The scattering length of the tail 1/r⁵ + 4/r⁶ outside a hard core in the s wave, bounded by its Born series

In the continuum in three dimensions, H = −∇² + g v(r) (ħ = 1, mass ½), with v(r) = 1/r⁵ + 4/r⁶ outside a hard core at r = 1, where the wavefunction vanishes. At zero energy and ℓ = 0 the radial function R approaches 1 − a/r. How tightly do N Born terms confine a at g = −4.4 and g = 8, and what changes with v divided by r²?

Bounds are rounded outwards (lower ones down, upper ones up), as is the limit on the eigenvalues x, but coefficients in formulas go to the nearest. Percentages, except shares of μ, come from the printed numbers.

Expand r R = Σ(−g)ⁿfₙ from the free solution f₀ = r − 1. Later orders are bounded and solve −fₙ₊₁″ = v fₙ with fₙ₊₁(1) = 0. Then a = 1 + m₀g − m₁g² + m₂g³ − …, with mₙ = fₙ₊₁(∞).

v f₀ = 1/r⁴ + 3/r⁵ − 4/r⁶
f₁ = 13/60 − 1/(6r²) − 1/(4r³) + 1/(5r⁴)
m₀ = 13/60 ≈ 0.2166667
v f₁ = 13/(60r⁵) + 13/(15r⁶) − 1/(6r⁷) − 11/(12r⁸) − 4/(5r⁹) + 4/(5r¹⁰)
f₂ = 37/1200 − 13/(720r³) − 13/(300r⁴) + 1/(180r⁵) + 11/(504r⁶) + 1/(70r⁷) − 1/(90r⁸)
m₁ = 37/1200 ≈ 0.03083333
v f₂ = 37/(1200r⁵) + 37/(300r⁶) − 13/(720r⁸) − 26/(225r⁹) − 151/(900r¹⁰) + 37/(840r¹¹) + 32/(315r¹²) + 29/(630r¹³) − 2/(45r¹⁴)
f₃ = 3495721/648648000 − 37/(14400r³) − 37/(6000r⁴) + 13/(30240r⁶) + 13/(6300r⁷) + 151/(64800r⁸) − 37/(75600r⁹) − 16/(17325r¹⁰) − 29/(83160r¹¹) + 1/(3510r¹²)
m₂ = 3495721/648648000 ≈ 0.005389242
m₃ ≈ 0.0009699780, m₄ ≈ 0.0001755780, m₅ ≈ 0.00003182045, m₆ ≈ 5.768446×10⁻⁶

These are moments of a positive measure μ on the eigenvalues x of the Birman–Schwinger kernel K = √v (−∇²)⁻¹ √v, and a − 1 = ∫ g dμ/(1 + gx). Here Tr K = 17/60 ≈ 0.28333 and Tr K² = 883/25200 ≈ 0.035040, which exceeds each x², so 0 < x < 1/5.3. For g > −5.3, Jensen's inequality for dμ shows that 1 + (13g/60)/(1 + 37g/260) is below a for repulsion and above it for attraction. For x dμ it gives a ≤ 1 + 13g/60 − (37g²/1200)/(1 + 0.174786g). For (1 − 5.3x)dμ, whose mean is (m₁ − 5.3m₂)/(m₀ − 5.3m₁) ≈ 0.0426357, it gives a ≥ 1 + 0.0687957g/(1 + 0.0426357g) + 0.147871g/(1 + 10g/53). With m₀m₂ − m₁² = 64957/299376000, m₀m₃ − m₁m₂ ≈ 0.000043994 and m₁m₃ − m₂² ≈ 8.6373×10⁻⁷, the two-point Gauss rule sharpens the first formula to 1 + (13g/60 + 0.0130978g²)/(1 + 0.202759g + 0.00398077g²). Decimals are shown rounded, while these formulas, the Born sums and the bounds use unrounded ones. The tables use such rules for N moments, fixing nodes at the ends of the range as needed (Radau, Lobatto), and gaps are relative to a − 1 as found by direct integration.

At g = −4.4 the sector has no bound state, since 4.4 < 5.3:
N | Born sum | lower | upper | gap
1 | 0.04667 | −4.62 | 0.05 | 123%
2 | −0.5503 | −3.47 | −1.55 | 50%
3 | −1.009 | −3.21 | −2.53 | 18%
4 | −1.373 | −3.06 | −2.783 | 7.3%
5 | −1.662 | −2.867 | −2.8026 | 1.7%
6 | −1.893 | −2.8085 | −2.803698 | 0.13%
7 | −2.078 | −2.80390 | −2.8037337 | 0.0044%
Direct integration (uncertified) gives −2.8037348, so the four-term sum misses by 38% and the Gauss rule by 0.55%.

At g = 8 the series diverges, its radius being below m₀/m₁ ≈ 7.027:
N | Born sum | lower | upper | gap
1 | 2.733 | 1.690 | 2.734 | 117%
2 | 0.7600 | 1.810 | 1.947 | 15%
3 | 3.519 | 1.881 | 1.911 | 3.4%
4 | −0.4537 | 1.8938 | 1.9004 | 0.74%
5 | 5.300 | 1.89448 | 1.895206 | 0.081%
6 | −3.042 | 1.8951025 | 1.895161 | 0.0065%
7 | 9.055 | 1.8951046 | 1.89510752 | 0.00033%
Direct integration (uncertified) gives 1.89510729, so the upper bound has 80% of the slack at N = 4.

With v divided by r²:
v f₀ = 1/r⁶ + 3/r⁷ − 4/r⁸
f₁ = 23/420 − 1/(20r⁴) − 1/(10r⁵) + 2/(21r⁶)
m₀ = 23/420 ≈ 0.05476190
v f₁ = 23/(420r⁷) + 23/(105r⁸) − 1/(20r¹¹) − 3/(10r¹²) − 32/(105r¹³) + 8/(21r¹⁴)
f₂ = 24539/6306300 − 23/(12600r⁵) − 23/(4410r⁶) + 1/(1800r⁹) + 3/(1100r¹⁰) + 8/(3465r¹¹) − 2/(819r¹²)
m₁ = 24539/6306300 ≈ 0.003891188
m₂ ≈ 0.0003206488, m₃ ≈ 0.00002699756
Now Tr K = 9/70 ≈ 0.12857 and Tr K² = 9557/1261260 ≈ 0.0075773, so 0 < x < 1/11.4. For g > −11.4, 1 + 0.0140270g/(1 + 0.0226672g) + 0.0407349g/(1 + 5g/57) ≤ a ≤ 1 + 23g/420 − (24539g²/6306300)/(1 + 0.0824038g). At g = −4.4 that is 0.63954 ≤ a ≤ 0.64087, around the integrated 0.640285, a gap of 0.37% instead of 18%. The Gauss rule 1 + (23g/420 + 0.00133438g²)/(1 + 0.0954235g + 0.000925130g²) gives a ≤ 0.640299. Numerically, the largest x is 1/11.82 instead of 1/5.516, and its share of μ 81% instead of 75%.